Diamagnetism and the Landau bound combined

(a) A particle in the plane has H = Π² + V, where Π = p − A and ħ = 2m = 1. The field curl A is B = r² + 2, and V = 4r². Enclose its lowest energy E₀ over all angular momenta.
(b) As in (a), with B = r² + 4.

Bounds are rounded outwards (lower ones down, upper ones up). Gaps and percentages come from the rounded numbers as printed.

(a) As [Π₁, Π₂] = iB, Π² − B is a square. By the diamagnetic inequality also Π² ≥ div W − W² for any radial field W, with div W = W′ + W/r. Mixing them in shares θ and 1 − θ gives H ≥ U = V + θB + (1 − θ)(div W − W²).

θ = 1 has U = 5r² + 2, and so E₀ ≥ 2.

θ = 0 with W = 2r has
  U = 4r² + (4 − 4r²) = 4
so E₀ ≥ 4.

θ = 1/4 with W = 19r/8 has
  U = 4r² + (1/4)(r² + 2) + (3/4)(19/4 − 361r²/64) = 5r²/256 + 65/16
  U − 65/16 = 5r²/256 ≥ 0
so E₀ ≥ 65/16 > 4.062.

Upper bound. Take A azimuthal, of size r³/4 + r. Radial states see the potential r⁶/16 + r⁴/2 + 5r². The state ψ = e^(−ar²/2) has ⟨rⁿ⁺²⟩/⟨rⁿ⟩ = (n + 2)/(2a), and kinetic energy a. So ⟨H⟩ = a + 3/(8a³) + 1/a² + 5/a, which has a minimum near a = 2.45, and a = 5/2 gives E₀ ≤ 5/2 + 3/125 + 4/25 + 2 = 1171/250 = 4.684.

So 4.062 ≤ E₀ ≤ 4.684, a gap of 20% of ⟨Π²⟩ (3.04). Numerically (uncertified) E₀ ≈ 4.6802. On the same scale the lower bounds 2.000, 4.000 and 4.062 miss it by 88%, 22% and 20%, and the upper by 0.13%.

(b) θ = 1 has U = 5r² + 4, and so E₀ ≥ 4.

θ = 0 with W = 2r has
  U = 4r² + (4 − 4r²) = 4
so E₀ ≥ 4.

θ = 3/4 with W = 13r/3 has
  U = 4r² + (3/4)(r² + 4) + (1/4)(26/3 − 169r²/9) = r²/18 + 31/6
  U − 31/6 = r²/18 ≥ 0
so E₀ ≥ 31/6 > 5.166.

Upper bound. Take A azimuthal, of size r³/4 + 2r. Radial states see the potential r⁶/16 + r⁴ + 8r². The state ψ = e^(−ar²/2) has ⟨rⁿ⁺²⟩/⟨rⁿ⟩ = (n + 2)/(2a), and kinetic energy a. So ⟨H⟩ = a + 3/(8a³) + 2/a² + 8/a, which has a minimum near a = 3.07, and a = 3 gives E₀ ≤ 3 + 1/72 + 2/9 + 8/3 = 425/72 < 5.903.

So 5.166 ≤ E₀ ≤ 5.903, a gap of 16% of ⟨Π²⟩ (4.59). Numerically (uncertified) E₀ ≈ 5.8987. On the same scale the lower bounds 4.000, 4.000 and 5.166 miss it by 41%, 41% and 16%, and the upper by 0.094%.